Sharing out the kinetic energy in H₆⁵⁺ as a piece of the simple cubic lattice

Nuclei 1–6, each of charge 1, are fixed at (0,0,1), (0,1,1), (1,1,0), (1,1,1), (1,2,1) and (2,2,1), in units of 1.5. An electron in ℝ³, at distances r₁, …, r₆ from them, has H = −½Δ − 1/r₁ − … − 1/r₆ in atomic units. How well do fragments of fewer than 6 nuclei bound its ground energy E from below?

Bounds are rounded outwards (lower ones down, upper ones up). Gaps, and the percentages of them closed, come from the printed bounds.

The point group Cs makes the sites within {1,6} and {2,5} equivalent. The distances are
site | to 1 | to 2 | to 3 | to 4 | to 5 | to 6
1 | 0 | 1.5 | 2.60 | 2.12 | 3.35 | 4.24
2 | 1.5 | 0 | 2.12 | 1.5 | 2.12 | 3.35
3 | 2.60 | 2.12 | 0 | 1.5 | 2.12 | 2.60
4 | 2.12 | 1.5 | 1.5 | 0 | 1.5 | 2.12

If H is an average of Hamiltonians with charges on fewer sites, E is at least the average of their ground energies, since H's ground state is a trial state for each of these fragments. If each fragment's weight is shared among its images under Cs, it's enough to match the total charges 2 on {1,6}, 2 on {2,5}, 1 on {3} and 1 on {4}. Single atoms do best with charge 6 each and the weights 1/3, 1/3, 1/6 and 1/6, which gives E ≥ −18. For more sites, a search with linear programs picks weights, and charges in steps of 0.5. Beyond pairs it skips some sets of sites, favouring the most spread out. Pairs are certified in spheroidal coordinates, larger fragments by Birman–Schwinger.

With nearest-neighbour pairs:
−½Δ − 3/r₁ − 3/r₂ (sites 1.5 apart) ≥ −6.806, weight 2/3
−½Δ − 3/r₃ − 3/r₄ (sites 1.5 apart) ≥ −6.806, weight 1/3
The charges add up: (2/3)(3) = 2 on {1,6}; (2/3)(3) = 2 on {2,5}; (1/3)(3) = 1 on {3}; (1/3)(3) = 1 on {4}. So E ≥ −(2/3)(6.806) − (1/3)(6.806) ≥ −6.806.

With all pairs:
−½Δ − 3/r₁ − 3/r₄ (sites 2.12 apart) ≥ −5.997, weight 1/3
−½Δ − 3/r₁ − 3/r₅ (sites 3.35 apart) ≥ −5.400, weight 1/3
−½Δ − 3/r₂ − 3/r₃ (sites 2.12 apart) ≥ −5.997, weight 1/3
The charges add up: (1/3)(3) + (1/3)(3) = 2 on {1,6}; (1/3)(3) + (1/3)(3) = 2 on {2,5}; (1/3)(3) = 1 on {3}; (1/3)(3) = 1 on {4}. So E ≥ −(1/3)(5.997) − (1/3)(5.400) − (1/3)(5.997) ≥ −5.798.

With triples:
−½Δ − 2/r₁ − 2/r₄ − 2/r₆ (sites 2.12, 4.24, 2.12 apart) ≥ −3.942, weight 1/2
−½Δ − 2/r₂ − 2/r₃ − 2/r₅ (sites 2.12, 2.12, 2.12 apart) ≥ −4.231, weight 1/2
The charges add up: (1/2)(4) = 2 on {1,6}; (1/2)(4) = 2 on {2,5}; (1/2)(2) = 1 on {3}; (1/2)(2) = 1 on {4}. So E ≥ −(1/2)(3.942) − (1/2)(4.231) ≥ −4.087.

With quadruples:
−½Δ − 1.5/r₁ − 1/r₂ − 1.5/r₃ − 1.5/r₅ (sites 1.5, 2.60, 3.35, 2.12, 2.12, 2.12 apart) ≥ −3.203, weight 9/32
−½Δ − 1.5/r₁ − 1/r₂ − 1/r₄ − 1.5/r₅ (sites 1.5, 2.12, 3.35, 1.5, 2.12, 1.5 apart) ≥ −3.120, weight 5/32
−½Δ − 2/r₁ − 1.5/r₂ − 1.5/r₄ − 2/r₅ ≥ −4.866, weight 1/32
−½Δ − 1.5/r₁ − 1.5/r₂ − 1.5/r₄ − 2/r₆ (sites 1.5, 2.12, 4.24, 1.5, 3.35, 2.12 apart) ≥ −4.051, weight 7/48
−½Δ − 2/r₁ − 1.5/r₃ − 1.5/r₄ − 1.5/r₅ (sites 2.60, 2.12, 3.35, 1.5, 2.12, 1.5 apart) ≥ −4.246, weight 37/96
The charges add up: (9/32)(1.5) + (5/32)(1.5) + (1/32)(2) + (7/48)(3.5) + (37/96)(2) = 2 on {1,6}; (9/32)(2.5) + (5/32)(2.5) + (1/32)(3.5) + (7/48)(1.5) + (37/96)(1.5) = 2 on {2,5}; (9/32)(1.5) + (37/96)(1.5) = 1 on {3}; (5/32)(1) + (1/32)(1.5) + (7/48)(1.5) + (37/96)(1.5) = 1 on {4}. So E ≥ −(9/32)(3.203) − (5/32)(3.120) − (1/32)(4.866) − (7/48)(4.051) − (37/96)(4.246) ≥ −3.768.

All 6 nuclei together, with 10 Sturmian shells each, give −3.5008 ≤ E ≤ −3.4932 in 1.9 s. Gaps are measured from −3.4932.
fragments | site sets tried | lower | gap/(−E) | previous gap closed | added time
atoms | 4 | −18 | 415% | – | –
nearest-neighbour pairs | 3 | −6.806 | 95% | 77% | 60 ms
all pairs | 9 | −5.798 | 66% | 30% | 0.3 s
triples | 9 | −4.087 | 17% | 74% | 7.9 s
quadruples | 7 | −3.768 | 7.9% | 54% | 25 s

By weight, the chosen pairs are 2.53 apart, against 2.28 over all 15 pairs. Searching again without one pair and its equivalents takes −5.798 to −5.869 for {1,4}, −5.869 for {2,3} and −5.866 for {1,5}. The pair bound lets each fragment choose its own state, with these uncertified moments:
state | ⟨−½Δ⟩ | ⟨1/r⟩ at 1,6 | ⟨1/r⟩ at 2,5 | ⟨1/r⟩ at 3 | ⟨1/r⟩ at 4
{1,4}, charges 3, 3 | 4.19 | 1.70 | – | – | 1.70
{1,5}, charges 3, 3 | 4.47 | 1.64 | 1.64 | – | –
{2,3}, charges 3, 3 | 4.19 | – | 1.70 | 1.70 | –
all 6 | 0.85 | 0.485 | 0.770 | 0.717 | 1.12
On average they pay 4.28 of kinetic energy for 10.1 of attraction, where the real state pays 0.85 for 4.3.

The nuclei repel by at least 7.292, so the −6.806 from nearest-neighbour pairs, unlike the atoms' bound, puts this geometry above −0.5, the energy of hydrogen and 5 distant bare nuclei.